Pairing of 18 active spin-½ fermions in momentum shells of a periodic cube: quasi-spin bounds

The model keeps four levels at ε = 0, 1, 2, 3 (in model units), with room for Ω = 1, 6, 12, 8 time-reversed pairs. All 18 spin-½ fermions are paired (seniority 0). With p_j pairs in level j, and S₊ = Σ S_j₊ creating a pair in any state,
H = 2 p₂ + 4 p₃ + 6 p₄ − G S₊S₋, G = 0.3.
Bound the lowest energy E in this sector.

Bounds are rounded outwards (lower ones down, upper ones up), and the terms that go into them to the safe side. Gaps come from the printed numbers, unless stated otherwise.

The levels are quasi-spins 1/2, 3, 6, 4, with S_j₊S_j₋ = p_j(Ω_j − p_j + 1). The Fermi sea p = (1, 6, 2, 0) gives E ≤ 20 − 0.3·(1·1 + 6·1 + 2·11) = 11.3. The total quasi-spin is ≤ 27/2, so its Casimir gives S₊S₋ ≤ 9·19 = 171 and E ≥ 20 − 0.3·171 = −31.3. The state φ that attains 171 fills each level to 1/3, and has energy (1/3)·108 − 51.3 ≤ −15.30.

Cauchy–Schwarz. With weights w = 0.07, 0.25, 0.41, 0.27 of sum 1, S₊S₋ ≤ Σ S_j₊S_j₋/w_j, so H ≥ Σ f_j(p_j) with convex f_j:
f₁ = −(0.3/0.07) p(2 − p), increments −4.29
f₂ = 2 p − (0.3/0.25) p(7 − p), increments −5.20, −2.80, −0.40, 2.00, 4.40, 6.80
f₃ = 4 p − (0.3/0.41) p(13 − p), increments −4.78, −3.32, −1.85, −0.39, …, 11.32
f₄ = 6 p − (0.3/0.27) p(9 − p), increments −2.89, −0.67, 1.56, 3.78, 6.00, 8.22, 10.44, 12.67
The 9 smallest increments end at −0.40 (next: −0.39) and give p = (1, 3, 3, 2), so E ≥ −4.286 − 8.4 − 9.952 − 3.556 ≥ −26.20.

Pair vibrations (RPA). Close the lowest two levels, with seven pairs and energy 12. Let b = S_j₋/√Ω_j above and S_j₊/√Ω_j below. Then b†b is at most the number of excitations and [b, b†] ≤ 1, so Bogoliubov's sum of squares for true bosons, if stable, still bounds H from below. Give the bosons the coupling 0.047, and bound the other 0.253 of G by the Casimir. The modes solve
1/z + 6/(z − 2) + 12/(4 − z) + 8/(6 − z) = 1/0.047.
At z = 3.037 the left side is at most 0.3293 + 5.7860 + 12.4611 + 2.7000 < 1/0.047, so this chemical potential is stable, and the roots below that are ≤ 0.051 and 2.604. Their shifts from the closed levels give the zero-point energy, and the two extra pairs count at the chemical potential, so E ≥ 12 + 2·3.037 − (0.051 − 0) − (2.604 − 2) − 0.253·171 ≥ −25.85.

Two-level pieces. Write H as a sum of three pieces, each with one step of the spectrum and a share of G, so that E is at least the sum of their minima. With q pairs above level k, a piece is tridiagonal in q, for two quasi-spins that Perron–Frobenius makes maximal.
k | piece | quasi-spins | q | lowest ≥
1 | 2 q − 0.042 S₊S₋ | 1/2, 13 | 8 to 9 | 9.413
2 | 2 q − 0.138 S₊S₋ | 7/2, 10 | 2 to 9 | −11.650
3 | 2 q − 0.12 S₊S₋ | 19/2, 4 | 0 to 8 | −16.618
Piece 1 has diagonal (9.574, 11.196) and off-diagonal −0.042·(√162). Shifted by −9.413, its pivots are 0.161, 0.0080 > 0.
Piece 2 has diagonal (−2.21, −3.108, −3.454, −3.248, −2.49, −1.18, 0.682, 3.096) and off-diagonal −0.138·(√378, √816, √1200, √1440, √1470, √1248, √756). Shifted by 11.650, its pivots are 9.44, 7.78, 6.20, 4.72, 3.34, 2.10, 1.01, 0.43 > 0.
Summing all three, E ≥ −18.86.

Barta. No off-diagonal element of H is positive, so E is at least the least local energy Hψ/ψ of any ψ > 0. With the amplitude Π x_j^p_j on each placement of the 9 pairs, Hψ/ψ = Σ 2ε_j p_j − G[9 + (Σ p_j/x_j)(Σ (Ω_j − p_j) x_j)]. For x = 1, 0.79, 0.6, 0.484, the five lowest of the 90 fillings p and the highest are
(0, 0, 1, 8): 52 − 0.3·(9 + 18.196·12.34) ≥ −18.07
(0, 0, 9, 0): 36 − 0.3·(9 + 15·11.412) ≥ −18.06
(1, 0, 8, 0): 32 − 0.3·(9 + 14.334·11.012) ≥ −18.06
(1, 6, 2, 0): 20 − 0.3·(9 + 11.929·9.872) ≥ −18.03
(0, 0, 2, 7): 50 − 0.3·(9 + 17.797·12.224) ≥ −17.97
(0, 5, 0, 4): 34 − 0.3·(9 + 14.594·10.926) ≥ −16.54
So E ≥ −18.07.

The projected BCS state (S₁₊ + 0.77 S₂₊ + 0.59 S₃₊ + 0.47 S₄₊)⁹|0⟩/9! has a squared norm of about 725, the t⁹ coefficient of (1 + t) (1 + 0.5929 t)⁶ (1 + 0.3481 t)¹² (1 + 0.2209 t)⁸. It has ⟨p⟩ ≈ 0.588, 2.72, 3.86, 1.83 and, from unrounded values, Σ 2ε_j⟨p_j⟩ ≤ 31.87267 and ⟨S₊S₋⟩ ≥ 164.17065, so E ≤ 31.87267 − 0.3·164.17065 ≤ −17.3785. Barta's least and greatest local energies Hψ/ψ for a converged ψ > 0 (90 components, 20 ms) give −17.3801 ≤ E ≤ −17.3800, with ⟨p⟩ ≈ 0.589, 2.71, 3.89, 1.81. That upper bound is a gain of 28.68 on the sea, of which this projected state misses 0.0052%.

The column G = 0.3 gives the gap from each lower bound above to −17.3800, as a share of that gain. The other two use their own gains, and retuned, unrounded bounds.
method | G = 0.075 | G = 0.3 | G = 1.2 | time
Casimir | 427% | 49% | 10% | <1 ms
Cauchy–Schwarz | 115% | 31% | 20% | 0.1 s
bosons | 157% | 30% | 6.5% | 70 ms
two-level pieces | 81% | 5.2% | 0.26% | 30 ms
Barta | 55% | 2.4% | 0.11% | 30 ms